Choosing moments to bound the energy of a C₁₂H₁₂ non-Kekulé diradical with one heptagon in the Hubbard model

The molecule is C₁₂H₁₂, with the SMILES [CH2]C(=C)C=C1C=CC=CC=C1[CH2]. Its 12 carbons, numbered in that order, have one π orbital each, and the 12 bonds are 1–2–3, 4–5–…–12, 2–4 and 5–11. The Hamiltonian is H = −t Σ hᵢⱼ + U Σ nᵢ↑nᵢ↓, where hᵢⱼ = Σσ (c†ᵢσ cⱼσ + h.c.) hops along a bond. Here t = 1 and U = 4, so energies are in units of t.

E₀ is the lowest energy of this finite lattice model with 12 π electrons. Which of 10 families of constraints raise a lower bound on it most cheaply?

Bounds are rounded outwards (lower ones down, upper ones up), and in the table of candidates, shares between 1.5% and 2% are rounded down. Unless stated otherwise, gaps and percentages come from the printed numbers.

The Hückel levels are −2.236, −1.772, −1.441, −1.282, −0.418, 0 (twice), 0.682, 0.794, 1.656, 1.837 and 2.180, so 12 free electrons leave an open shell, with two in the two orbitals at 0, at a total of −14.30. With the interaction, the best determinant found, with Sᶻ = 1, gives E₀ ≤ −5.256, and a Lanczos vector of spin 1 over 853,776 determinants gives E₀ ≤ −6.556. Their difference, 1.300, serves as the correlation energy.

A ground state makes the matrix ⟨A†B⟩ positive semidefinite for A, B in any list of operators, and has ⟨A†(Σnᵢ − 12)⟩ = 0, so the least ⟨H⟩ under these conditions is a lower bound. The first list has 1, cᵢσ, nᵢ, nᵢ↑nᵢ↓, cᵢ↑cᵢ↓, the spins Sᵢ and their adjoints. Averaging over spin rotations and the symmetry (1↔3) leaves 413 unknown moments, and the bound is −14.280. No state has the optimal moments found. They make atom 2 empty, single and double with probabilities p₀ = 0.000, p₁ = 1.000 and p₂ = 0.000, for which Cauchy–Schwarz limits √(⟨h₁₂⟩² + ⟨h₂₃⟩² + ⟨h₂₄⟩²) to √(8p₁)(√p₀ + √p₂) = 0.00, yet they have √(1.259² + 1.259² + 0.884²) = 1.99.

At atom 2 the equations of motion are
  [c₂↑, H] = −c₁↑ − c₃↑ − c₄↑ + 4n₂↓c₂↑,
  [n₂↓c₂↑, H] = 4n₂↓c₂↑ − (n₂↓c₁↑ − S⁻₂c₁↓ + c†₁↓c₂↑c₂↓) − (n₂↓c₃↑ − S⁻₂c₃↓ + c†₃↓c₂↑c₂↓) − (n₂↓c₄↑ − S⁻₂c₄↓ + c†₄↓c₂↑c₂↓).
They suggest some of these 10 candidates, each taken together with adjoints, spin-rotated images and i ↔ j:
- Hubbard operators: nᵢ↓cᵢ↑ on the 12 atoms
- hops: Σσ c†ᵢσ cⱼσ on the 12 bonds
- singlet pairs: cᵢ↑cⱼ↓ − cᵢ↓cⱼ↑ on the 12 bonds
- spin-dressed electrons: Sᶻᵢcⱼ↑ + S⁻ᵢcⱼ↓ on the 12 bonds
- charge-dressed electrons: nᵢcⱼ↑ on the 12 bonds
- electron triples: cᵢ↑cᵢ↓cⱼ↑ on the 12 bonds
- spin-dressed Hubbard operators: Sᶻᵢ(nⱼ↓ − ½)cⱼ↑ + S⁻ᵢ(nⱼ↑ − ½)cⱼ↓ on the 12 bonds
- distant spin dressings: Sᶻᵢcₖ↑ + S⁻ᵢcₖ↓ on the 15 pairs i, k two bonds apart
- two-site density matrices: ρ ⪰ 0 on the 12 bonds
- three-site density matrices: ρ ⪰ 0 on the 15 connected triples

Each round tries every candidate left. The table gives the share of the remaining gap that it closes, and in brackets the moments that it adds. Of those that close at least 2% and a third of the round's largest share, the best per added moment is kept. A row ends when its family is kept, and too large means over 3500 moments. Nothing tried in round 6 reaches 2%, so we stop there. Figures for sets whose bounds aren't printed use unrounded values.

candidate | round 1 | round 2 | round 3 | round 4 | round 5 | round 6
Hubbard operators | 83% (167) | 74% (134)
hops | 48% (334) | 33% (312) | 0% (312) | 0% (312) | 1.5% (230) | <0.1% (230)
singlet pairs | 52% (178) | 35% (156) | 0% (156) | 0% (156) | 3% (115) | <0.1% (115)
spin-dressed electrons | 0% (443) | 43% (410) | 54% (610)
charge-dressed electrons | 60% (443) | 39% (410) | 17% (610) | 3% (959) | 8% (796) | too large
electron triples | 0% (286) | 10% (264) | 0% (264) | 0% (250) | 1% (168) | <0.1% (168)
spin-dressed Hubbard operators | 0% (497) | 13% (464) | 27% (610) | 30% (892) | 24% (796)
distant spin dressings | 0% (607) | 17% (607) | 30% (797) | 44% (1259) | 21% (1205) | too large
two-site density matrices | 36% (33)
three-site density matrices | 73% (1000) | 57% (967) | 23% (926) | 31% (776)

round | added | moments | largest block | seconds for the kept set | E₀ ≥ | gap/correlation energy
1 | two-site density matrices | 446 | 22 | 0.5 | −11.513 | 381%
2 | Hubbard operators | 580 | 22 | 0.5 | −7.860 | 100%
3 | spin-dressed electrons | 1190 | 44 | 2.1 | −7.158 | 46%
4 | three-site density matrices | 1966 | 44 | 7.2 | −6.972 | 32%
5 | spin-dressed Hubbard operators | 2762 | 66 | 15 | −6.874 | 24%

The spin-dressed electrons work together with the two-site density matrices: they raise the bound by under 0.001 in round 1, but by 2.127 in round 2. Once the Hubbard operators are in, the gain from three-site density matrices falls from 2.837 to 0.305. Leaving one family out of the final set multiplies its gap by 1.00 (two-site density matrices), 2.3 (Hubbard operators), 2.1 (spin-dressed electrons), 1.33 (three-site density matrices) and 1.31 (spin-dressed Hubbard operators).

Here are some uncertified moments of the optima found, beside the symmetry-averaged trial state's. Some spin correlations are left out.

moment | round 1 | round 2 | round 5 | trial state
⟨n₁⟩ | 1.000 | 1.000 | 1.001 | 1.000
⟨n₂⟩ | 1.001 | 1.001 | 1.001 | 1.000
⟨n₄⟩ | 1.007 | 1.001 | 1.004 | 1.002
⟨n₅⟩ | 0.996 | 0.999 | 1.000 | 0.999
⟨n₆⟩ | 1.000 | 1.000 | 0.997 | 0.998
⟨n₁↑n₁↓⟩ | 0.045 | 0.044 | 0.054 | 0.055
⟨n₂↑n₂↓⟩ | 0.048 | 0.122 | 0.123 | 0.121
⟨n₄↑n₄↓⟩ | 0.054 | 0.076 | 0.097 | 0.096
⟨n₅↑n₅↓⟩ | 0.050 | 0.106 | 0.121 | 0.120
⟨n₆↑n₆↓⟩ | 0.060 | 0.084 | 0.097 | 0.096
⟨h₁₂⟩ | 1.143 | 1.030 | 0.937 | 0.966
⟨h₂₄⟩ | 1.139 | 0.874 | 0.836 | 0.730
⟨h₄₅⟩ | 1.208 | 0.989 | 1.034 | 1.069
⟨h₅₆⟩ | 1.092 | 0.933 | 0.907 | 0.854
⟨h₅,₁₁⟩ | 0.938 | 0.780 | 0.698 | 0.584
⟨S₁·S₂⟩ | – | – | −0.314 | −0.332
⟨S₂·S₄⟩ | – | – | −0.237 | −0.178
⟨S₄·S₅⟩ | – | – | −0.344 | −0.363
⟨S₅·S₆⟩ | – | – | −0.274 | −0.241

The mean occupations per one-electron orbital, each rounded on its own, are:

level | round 1 | round 2 | round 5 | trial state
−2.236 | 1.993 | 1.914 | 1.859 | 1.843
−1.772 | 1.994 | 1.872 | 1.816 | 1.800
−1.441 | 1.980 | 1.825 | 1.800 | 1.756
−1.282 | 1.994 | 1.793 | 1.781 | 1.738
−0.418 | 1.952 | 1.391 | 1.462 | 1.522
0.000 | 1.011 | 1.006 | 1.024 | 0.999
0.682 | 0.011 | 0.447 | 0.396 | 0.407
0.794 | 0.014 | 0.385 | 0.344 | 0.369
1.656 | 0.029 | 0.145 | 0.194 | 0.219
1.837 | 0.004 | 0.124 | 0.163 | 0.188
2.180 | 0.008 | 0.092 | 0.137 | 0.162

With the multipliers checked in interval arithmetic, the families kept give −6.874 ≤ E₀ ≤ −6.556. For other values of U, here is the bracket with the first list and Hubbard operators, and the share of it that one more family closes.

U | 1 | 2 | 8 | 16
E₀ ≤ | −11.703 | −9.556 | −3.753 | −1.956
E₀ ≥ | −12.072 | −10.336 | −5.092 | −2.854
hops | 0% | 0% | 0% | 0%
singlet pairs | 0% | 0% | 0% | 0%
spin-dressed electrons | 56% | 55% | 57% | 61%
charge-dressed electrons | 11% | 13% | 19% | 16%
electron triples | 0% | 0% | 0% | 0%
spin-dressed Hubbard operators | 10% | 16% | 49% | 62%
distant spin dressings | 49% | 40% | 21% | 10%
two-site density matrices | 0% | 0% | 0% | 0%
three-site density matrices | 19% | 18% | 34% | 42%